Bounds on the lowest ²Σ⁺ and ⁴Σ⁺ levels of He₃H⁴⁺ (line, R = 2.5 bohr)

Three electrons move in the continuum around fixed nuclei: He(1), He(2), He(3) and H lie on a line in that order, with spacing R, where R = 2.5. In atomic units Ĥ = h₁ + h₂ + h₃ + 1/r₁₂ + 1/r₁₃ + 1/r₂₃, with h = −∇²/2 − 2/r_He(1) − 2/r_He(2) − 2/r_He(3) − 1/r_H. Energies omit the nuclear repulsion, 2/2.5 + 2·4/2.5 + 2/5 + 4/5 + 2/7.5 ≈ 5.467. The point group is C∞v, of whose rotations about the z axis only multiples of 45° are used to sort the states. In each of the sectors ²Σ⁺ (totally symmetric) and ⁴Σ⁺, the levels are E₀ ≤ E₁ ≤ …, with each multiplet counted once. Enclose E₀.

Bounds are rounded outwards (lower ones and ρ down, upper ones up). Percentage gaps come from the printed numbers.

The simplest bound unites the centres. With the hydrogen-like g_A = −∇²/2 − 7/r_A, h = (2/7)g_He(1) + (2/7)g_He(2) + (2/7)g_He(3) + (1/7)g_H, so dropping the repulsion and filling each g's shells gives at least −55.125 for doublets (1s² 2s) and −36.75 for quartets (1s 2s 2p). The states of h below −1.12 are counted by the eigenvalues above 1 of its Birman–Schwinger kernel. Expanding that in 2024 Sturmians, with a bound on the rest, shows that eigenvalue number 25 is at most 0.996, so there are only 24: 10×σ + 5×π + 2×δ. Gaussian orbitals |i⟩ approximate those, and 3×σ + 2×π more allow for correlation. Bounds on their residuals prove h ≥ Σ eᵢ|i⟩⟨i| − 1.12(1 − P), where P projects on all 31. These are the main ones used below, with their radius about the centre of charge, their mean inverse distance from each kind of centre (which shows where they sit) and their e:

orbital | √⟨r²⟩ | ⟨1/r_He(1)⟩ | ⟨1/r_He(2)⟩ | ⟨1/r_He(3)⟩ | ⟨1/r_H⟩ | e
1σ | 1.26 | 0.41 | 1.80 | 0.54 | 0.22 | −3.847
2σ | 1.93 | 0.26 | 0.57 | 1.84 | 0.37 | −3.588
3σ | 3.17 | 1.93 | 0.50 | 0.24 | 0.14 | −3.346
4σ | 2.65 | 0.33 | 0.55 | 0.59 | 0.49 | −2.128
1π | 2.1 | 0.33 | 0.60 | 0.43 | 0.22 | −2.101
5σ | 3.5 | 0.30 | 0.38 | 0.57 | 0.73 | −1.945
1δ | 3.0 | 0.27 | 0.39 | 0.32 | 0.20 | −1.437

Without repulsion a configuration has its bare energy, the sum of its e. Bazley's projection restores part of the repulsion: by Cauchy–Schwarz, 1/r₁₂ is at least the operator that is (Q r₁₂ Q)⁻¹ on a set Q of orbital pairs and 0 elsewhere. One use of it is to split Ĥ into pairs, as half the sum of hᵢ + hⱼ + 2/rᵢⱼ. Each term is then above −6.706 (³Σ⁺) as a triplet and −6.716 (¹Σ⁺) as a singlet. That gives (3/4)(−6.706 − 6.716) ≥ −10.067 for doublets, which have on average 3/2 pairs of each kind, and (3/2)(−6.706) ≥ −10.059 for quartets, whose three pairs are all triplets. With the three projected repulsions kept together, a state with an electron outside P is only known to lie above the other two electrons' bound plus that electron's −1.12. That is a ceiling on the bounds, at −7.089 − 1.12 = −8.209 for doublets and −7.052 − 1.12 = −8.172 for quartets. With all pairs in Q, the sectors with the lowest bounds are:

sector | lowest configuration | bare | configurations | E₀ ≥
²Σ⁺ | (1σ)² 2σ | −3.847 − 3.847 − 3.588 = −11.282 | 1515 | −9.845
²Π | (1σ)² 1π | −3.847 − 3.847 − 2.101 = −9.795 | 1946 | −8.371
²Δ | (1σ)² 1δ | −3.847 − 3.847 − 1.437 = −9.131 | 1181 | ceiling
⁴Σ⁺ | 1σ 2σ 3σ | −3.847 − 3.588 − 3.346 = −10.781 | 614 | −9.778
⁴Π | 1σ 2σ 1π | −3.847 − 3.588 − 2.101 = −9.536 | 903 | −8.350
⁴Δ | 1σ 2σ 1δ | −3.847 − 3.588 − 1.437 = −8.872 | 529 | ceiling

The next bare energies in ²Σ⁺ are (1σ)² 3σ at −11.040, 1σ (2σ)² at −11.023 and 1σ 2σ 3σ at −10.781. The next bare energies in ⁴Σ⁺ are 1σ 2σ 4σ at −9.563, 1σ 2σ 5σ at −9.380 and 1σ 3σ 4σ at −9.321. With Q limited to pairs of the lowest orbitals (45 s in all), the ceiling and the first two levels' bounds are:

orbitals | ²Σ⁺ ceiling | E₀ ≥ | E₁ ≥ | ⁴Σ⁺ ceiling | E₀ ≥ | E₁ ≥
2 | −8.314 | −10.541 | −10.449 | −8.314 | −10.415 | −9.323
3 | −8.223 | −9.881 | −9.838 | −8.186 | −9.816 | −9.195
4 | −8.219 | −9.868 | −9.824 | −8.179 | −9.800 | −9.005
7 | −8.217 | −9.862 | −9.817 | −8.178 | −9.793 | −8.936
12 | −8.215 | −9.859 | −9.814 | −8.177 | −9.791 | −8.549
18 | −8.213 | −9.853 | −9.808 | −8.175 | −9.784 | −8.483
24 | −8.212 | −9.851 | −9.806 | −8.174 | −9.783 | −8.477
27 | −8.211 | −9.848 | −9.803 | −8.173 | −9.780 | −8.475
31 | −8.209 | −9.845 | −9.800 | −8.172 | −9.778 | −8.473

For a normalized ψ of K symmetrized correlated Gaussians, λ = ⟨Ĥ⟩ is an upper bound and r = (Ĥ − λ)ψ is the residual. If λ < ρ ≤ E₁, then (Ĥ − E₀)(Ĥ − ρ) ≥ 0, which gives Temple's E₀ ≥ λ − ‖r‖²/(ρ − λ). Even with half its kinetic energy, h is certified to stay above −7.5. So with T the electrons' kinetic energy and any s > 0, Ĥ + c ≥ (T + s)/2 for c = 22.5 + s/2. Dividing the product by Ĥ + c discounts the residual's short wavelengths, and gives the weighted bound E₀ ≥ λ − μ(ρ + c)/(ρ − λ) for a certified μ ≥ 2⟨r|(T + s)⁻¹|r⟩. Both norms are rounded up far enough to cover the rounding of λ.

In ²Σ⁺ the bound on E₁, −9.800, is below the best λ, so Lehmann's matrix form of both bounds treats three Ritz functions together, which only needs ρ ≤ E₃. Bazley's bound on that level is −9.256. With ρ = −9.256, s = 5 and c = 25, the bounds on E₀ are:

K | λ₀ | λ₁ | λ₂ | unweighted bound | weighted bound | seconds
12 | −9.587 | −9.541 | −9.063 | no bound | no bound | 0.6
24 | −9.715 | −9.655 | −9.168 | no bound | no bound | 1.7
48 | −9.753 | −9.711 | −9.232 | no bound | no bound | 5.7
96 | −9.772 | −9.733 | −9.254 | no bound | no bound | 22
192 | −9.779 | −9.739 | −9.263 | −327.5 | −16.391 | 89

⁴Σ⁺ has ρ = −8.473, s = 5 and c = 25:

K | λ | ‖r‖² | μ | Temple's bound | weighted bound | seconds
4 | −9.519 | 13.7 | 0.315 | −22.7 | −14.497 | 0.2
8 | −9.640 | 10.9 | 0.151 | −18.99 | −11.779 | 0.5
16 | −9.700 | 6.40 | 0.0352 | −14.92 | −10.175 | 1.2
32 | −9.715 | 3.64 | 0.00945 | −12.65 | −9.841 | 3.2
64 | −9.7202 | 2.05 | 0.00256 | −11.37 | −9.7542 | 11
128 | −9.72130 | 1.07 | 0.000580 | −10.579 | −9.72898 | 40
256 | −9.72153 | 0.515 | 0.000115 | −10.135 | −9.72306 | 170

In the last row ρ − λ = 1.24853, so the weighted bound subtracts 0.000115·16.527/1.24853 ≤ 0.00153.

Here are the lower bounds together. In brackets is each one's gap to the best upper bound, relative to the ionization energy (the ion's ground energy, from a separate trial function, less this level's upper bound: −7.054 + 9.779 = 2.725 for ²Σ⁺) and the mean electron repulsion (1.004 for ⁴Σ⁺).

method | ²Σ⁺ | ⁴Σ⁺
united centres | −55.125 (1664%) | −36.75 (2692%)
bare | −11.282 (55%) | −10.781 (106%)
pairs | −10.067 (11%) | −10.059 (34%)
Bazley, 31 orbitals | −9.845 (2.4%) | −9.778 (5.6%)
Temple | −327.5 (11659%) | −10.135 (41%)
weighted | −16.391 (243%) | −9.72306 (0.15%)
E₀ ∈ | [−9.845, −9.779] | [−9.72306, −9.72153]

⁴Σ⁺ − ²Σ⁺ is in [0.05594, 0.12347], and the first row whose bound on ⁴Σ⁺ proves that order is "Bazley, 31 orbitals". Adding at least 5.466 for the centres puts ²Σ⁺ above −4.379, at least 1.621 above separated ground-state He⁺ + He⁺ + He⁺ + H⁺ (−2 − 2 − 2 = −6). Adding at least 5.466 for the centres puts ⁴Σ⁺ above −4.258, at least 1.742 above separated ground-state He⁺ + He⁺ + He⁺ + H⁺. The lowest doublet is ²Σ⁺, as the same methods give ²Π ≥ −8.371 and at least −8.209 in every other sector. The lowest quartet is ⁴Σ⁺, as the same methods give ⁴Π ≥ −8.350 and at least −8.172 in every other sector. The last trial functions have these means, which are not bounds (Σ runs over the electrons or their pairs, and equivalent centres are averaged):

state | kinetic energy | r₁₂ | Σ1/rᵢⱼ | Σ1/r_He(1) | Σ1/r_He(2) | Σ1/r_He(3) | Σ1/r_H
²Σ⁺ | 5.727 | 3.38 | 1.068 | 2.504 | 2.818 | 2.597 | 0.737
⁴Σ⁺ | 6.116 | 3.47 | 1.004 | 2.605 | 2.832 | 2.615 | 0.738